Ising model on the lattice of corner-sharing octahedra, with J₁, J₂, J₃ and h

The infinite lattice of corner-sharing octahedra consists of the integer points (x, y, z) with exactly one odd coordinate, with metric R² = x² + y² + z². Each site has a spin σ = ±1, and H = Σ J σᵢσⱼ − Σ h σᵢ, counting each pair once, with couplings labelled by symmetry class.

class | R² | example | pairs per site
1 | 2 | (1,0,0) to (0,1,0) | 4
2 | 4 | (0,1,0) to (2,1,0), ends share 2 class-1 neighbours | 2
3 | 6 | (2,1,0) to (0,0,1) | 8

Bound the ground-state energy per site, E₀, for (J₁, J₂, J₃, h) = (−3, 2, 1, 6), (3, 2, −1, 9), (−5, 1, 2, 4), (3, 1, −1, 2), (5, 4, 1, 21) and (3, 2, 1, 35).

With spatial averages M = ⟨σ⟩ and C = ⟨σᵢσⱼ⟩, the energy per site is E = 4J₁C₁ + 2J₂C₂ + 8J₃C₃ − hM. An inequality that holds in every state of a small cluster can be averaged over all the cluster's symmetry images. That makes it a linear constraint on these moments in any configuration, periodic or not. Below, a, b, c, … are the values on a cluster's sites, in order, and brackets give the classes of their pairs. Each step adds a constraint that the last optimum violates, and minimizes E again. The steps were picked from a wider search, with the final certificate known.

For (−3, 2, 1, 6), E = −6M − 12C₁ + 4C₂ + 8C₃. Term by term, E ≥ −30 at the moments (M, C₁, C₂, C₃) = (1, 1, −1, −1).
On the pair a (0,1,0), b (2,1,0) [in class 2], L₁ = ⟨(1−a)(1−b)⟩ = 1 − 2M + C₂ ≥ 0. It was −2 at the last optimum; now linear programming gives E ≥ −24 at (0, 1, −1, −1).
On the triangle a (1,0,0), b (2,1,0), c (0,0,1) [ab, ac in class 1; bc in 3], ⟨(b+c−a)²⟩ = 3 − 4C₁ + 2C₃ ≥ 1, as the sum is odd, so L₂ = 1 − 2C₁ + C₃ ≥ 0. It was −2; now E ≥ −12 at (0, 0, −1, −1).
On (1,2,0), (0,0,1), (2,1,2) [all pairs in class 3], (a+b+c)² ≥ 1 gives L₃ = 1 + 3C₃ ≥ 0. It was −2; now E ≥ −32/3 at (0, 1/3, −1, −1/3).
On (1,0,0), (0,1,0), (2,1,0) [ab, ac in 1; bc in 2], (b+c−a)² ≥ 1 gives L₄ = 1 − 2C₁ + C₂ ≥ 0. It was −2/3; now E ≥ −10 at (1/3, 1/3, −1/3, −1/3).
On the tetrahedron a (2,1,0), b (0,0,1), c (0,2,1), d (2,1,2) [ad, bc in 2; ab, ac, bd, cd in 3], ⟨(a+b+c+d−1)²⟩ = 5 − 8M + 4C₂ + 8C₃ ≥ 1, so L₅ = 1 − 2M + C₂ + 2C₃ ≥ 0. It was −2/3; now E ≥ −9 at (1/2, 1/2, 0, 0).
The certificate is E + 9 = (3/2)L₁ + 5L₂ + L₄ + (3/2)L₅, in which no term is negative. From above, a search of periodic cells suggests σ = −1 only at (1,0,0), (3,0,0), (0,1,0), (0,3,0), (0,0,1), (0,0,3), with periods (4,0,0), (0,4,0), (0,0,4) (24-site cell). Per cell 24 of 96, 24 of 48 and 96 of 192 pairs are antiparallel, which matches the optimum, so E₀ = −9.
Relative to the ordering energy (a uniformly random configuration’s energy minus this one’s), 9, the gap went 233%, 167%, 33%, 19%, 11%, 0, and dropping one constraint reopens it to 11% (L₁), 63% (L₂), 11% (L₄) or 11% (L₅). For general couplings the multipliers are (3h − 4J₁ − 4J₂ − 16J₃)/4 on L₁, (h − 4J₁ − 4J₂)/2 on L₂, (4J₂ − h)/2 on L₄ and (4J₁ + 4J₂ + 16J₃ − h)/4 on L₅. Varying h alone, the proof holds for 4 ≤ h ≤ 8. Below 4 the structure is beaten by σ = −1 only where 2x + 2y + z ≡ 0, 1, 4, 7 mod 8 (12-site cell), with moments (0, 1/3, −1/3, −1/3).

For (3, 2, −1, 9), E = −9M + 12C₁ + 4C₂ − 8C₃. With L₁ to L₅, E ≥ −25 at (1, −1, 1, 1).
On (1,0,0), (0,1,0) [in class 1], L₆ = ⟨(1−a)(1−b)⟩ = 1 − 2M + C₁ ≥ 0. It was −2; now E ≥ −24 at (0, −1, −1, 1).
On (2,1,0), (1,2,0), (0,0,1) [ab in 1; ac, bc in 3], (a+b−c)² ≥ 1 gives L₇ = 1 + C₁ − 2C₃ ≥ 0. It was −2; now E ≥ −16 at (0, −1, −1, 0).
On (1,0,0), (0,1,0), (0,0,1) [all pairs in class 1], (a+b+c)² ≥ 1 gives L₈ = 1 + 3C₁ ≥ 0. It was −2; now E ≥ −11 at (1/3, −1/3, −1/3, 1/3).
On the square a (1,0,0), b (0,1,0), c (2,1,0), d (1,2,0) [ab, ac, bd, cd in 1; ad, bc in 2], ⟨(a+b+c+d−1)²⟩ = 5 − 8M + 8C₁ + 4C₂ ≥ 1, so L₉ = 1 − 2M + 2C₁ + C₂ ≥ 0. It was −2/3; now E ≥ −17/2 at (1/2, 0, 0, 1/2).
The certificate is E + 17/2 = (1/4)L₁ + (1/2)L₆ + 4L₇ + (15/4)L₉. Take σ = −1 only at (2,1,0), (2,3,0), (0,0,1), (1,2,2), (3,2,2), (0,0,3), with periods (4,0,0), (0,4,0), (0,0,4) (24-site cell). Per cell 48 of 96, 24 of 48 and 48 of 192 pairs are antiparallel, which matches the optimum, so E₀ = −17/2.
Relative to the ordering energy, 17/2, the gap went 194%, 182%, 88%, 29%, 0, and dropping one constraint reopens it to 2.0% (L₁), 5.9% (L₆), 61% (L₇) or 29% (L₉). The simpler choice of σ = −1 only where 2x + z ≡ 0 mod 4 (6-site cell) has moments (1/3, −1/3, 1/3, 1/3), so the certificate's nonzero term is L₁ = 2/3, and it lies (1/4)·(2/3) = 1/6 above the lower bound.

For (−5, 1, 2, 4), E = −4M − 20C₁ + 2C₂ + 16C₃. With L₁ to L₉, E ≥ −38/3 at (2/3, 1/3, 1, −1/3).
The certificate is E + 38/3 = 10L₂ + (2/3)L₃ + 2L₅. Take σ = −1 only where z ≡ 0 mod 4 (6-site cell). Per cell 8 of 24, 4 of 12 and 32 of 48 pairs are antiparallel, and the moments are (1/3, 1/3, 1/3, −1/3), so E₀ = −38/3.
Relative to the ordering energy, 38/3, dropping one constraint reopens the gap to 105% (L₂), 11% (L₃) or 11% (L₅). The simpler choice of σ = +1 everywhere has moments (1, 1, 1, 1), so the certificate's nonzero terms are L₃ = 4 and L₅ = 2, and it lies (2/3)·4 + 2·2 = 20/3 above the lower bound.

For (3, 1, −1, 2), E = −2M + 12C₁ + 2C₂ − 8C₃. With L₁ to L₉, E ≥ −8 at (−1/3, −1/3, −1, 1/3).
On the sites of L₄, (a+b+c)² ≥ 1 gives L₁₀ = 1 + 2C₁ + C₂ ≥ 0. It was −2/3; now E ≥ −22/3 at (0, −1/3, −1/3, 1/3).
The certificate is E + 22/3 = 4L₇ + (4/3)L₈ + L₉ + L₁₀. Take σ = −1 only at (0,1,0), (0,3,0), (0,0,1), (1,0,2), (1,2,2), (0,0,3), with periods (2,2,0), (2,−2,0), (2,0,4) (12-site cell). Per cell 32 of 48, 16 of 24 and 32 of 96 pairs are antiparallel, which matches the optimum, so E₀ = −22/3.
Relative to the ordering energy, 22/3, the gap went 9.1%, 0, and dropping one constraint reopens it to 73% (L₇), 36% (L₈), 9.1% (L₉) or 9.1% (L₁₀). As M = −(1/2)L₉ + (1/2)L₁₀, any configuration within ε of E₀ has −(1/2)ε ≤ M ≤ (1/2)ε.

For (5, 4, 1, 21), E = −21M + 20C₁ + 8C₂ + 8C₃. With L₁ to L₁₀, E ≥ −41/3 at (1/3, −1/3, 1/3, −1/3).
On a (1,0,0), b (0,1,0), c (2,1,0), d (0,0,1), e (2,0,1) [ab, ac, ad, ae, bd, ce in 1; bc, de in 2; be, cd in 3], ⟨(a+b+c+d+e−2)²⟩ = 9 − 20M + 12C₁ + 4C₂ + 4C₃ ≥ 1, so L₁₁ = 2 − 5M + 3C₁ + C₂ + C₃ ≥ 0. It was −2/3; now E ≥ −113/9 at (1/9, −1/3, −1/9, −1/3).
On a (1,0,0), b (0,1,0), c (2,1,0), d (1,2,0), e (0,0,1), f (2,0,1) [ab, ac, ae, af, bd, be, cd, cf in 1; ad, bc, ef in 2; bf, ce, de, df in 3], ⟨(a+b+c+d+e+f−1)²⟩ = 7 − 12M + 16C₁ + 6C₂ + 8C₃ ≥ 1, so L₁₂ = 3 − 6M + 8C₁ + 3C₂ + 4C₃ ≥ 0. It was −2; now E ≥ −29/3 at (1/3, 0, −1/3, 0).
The certificate is E + 29/3 = (5/12)L₁ + (7/6)L₉ + (5/3)L₁₁ + (19/12)L₁₂. Take σ = −1 only at (1,0,0), (0,0,1), with periods (2,2,0), (2,0,2), (0,2,2) (6-site cell). Per cell 12 of 24, 8 of 12 and 24 of 48 pairs are antiparallel, which matches the optimum, so E₀ = −29/3.
Relative to the ordering energy, 29/3, the gap went 41%, 30%, 0, and dropping one constraint reopens it to 4.8% (L₉), 8.6% (L₁₁) or 30% (L₁₂). Dropping just L₁ costs nothing. For general couplings the multipliers are (20J₂ + 24J₃ + h − 24J₁)/12 on L₁, (12J₁ + 4J₂ − 48J₃ − h)/6 on L₉, (h − 4J₂)/3 on L₁₁ and (4J₂ + 24J₃ − h)/12 on L₁₂. Varying h alone, the proof holds for 16 ≤ h ≤ 28. Below 16 the structure is beaten by σ = −1 only where x + y + z ≡ 1 mod 4 (6-site cell), with moments (0, 0, −1, 0).

For (3, 2, 1, 35), E = −35M + 12C₁ + 4C₂ + 8C₃. With L₁ to L₁₂, E ≥ −73/4 at (3/4, 1/2, 1/2, 0).
On (2,1,0), (0,0,1) [in class 3], L₁₃ = ⟨(1−a)(1−b)⟩ = 1 − 2M + C₃ ≥ 0. It was −1/2; now E ≥ −81/5 at (3/5, 1/5, 1/5, 1/5).
On the sites of L₁₂, ⟨(a+b+c+d+e+f−3)²⟩ = 15 − 36M + 16C₁ + 6C₂ + 8C₃ ≥ 1, so L₁₄ = 7 − 18M + 8C₁ + 3C₂ + 4C₃ ≥ 0. It was −4/5; now E ≥ −46/3 at (2/3, 1/3, 1/3, 1/3).
The certificate is E + 46/3 = (3/4)L₁ + (10/3)L₆ + (11/3)L₁₃ + (13/12)L₁₄. Take σ = −1 only at (0,0,1), with periods (2,2,0), (2,0,2), (0,2,2) (6-site cell). Per cell 8 of 24, 4 of 12 and 16 of 48 pairs are antiparallel, which matches the optimum, so E₀ = −46/3.
Relative to the ordering energy, 46/3, the gap went 19%, 5.7%, 0, and dropping one constraint reopens it to 2.2% (L₁), 6.2% (L₆), 11% (L₁₃) or 5.7% (L₁₄). As C₃ = 1/3 − (1/2)L₁ − (4/3)L₆ + (1/3)L₁₃ + (1/6)L₁₄, any configuration within ε of E₀ has 1/3 − (2/3)ε ≤ C₃ ≤ 1/3 + (2/13)ε.

The searches whose results were kept took 1 s.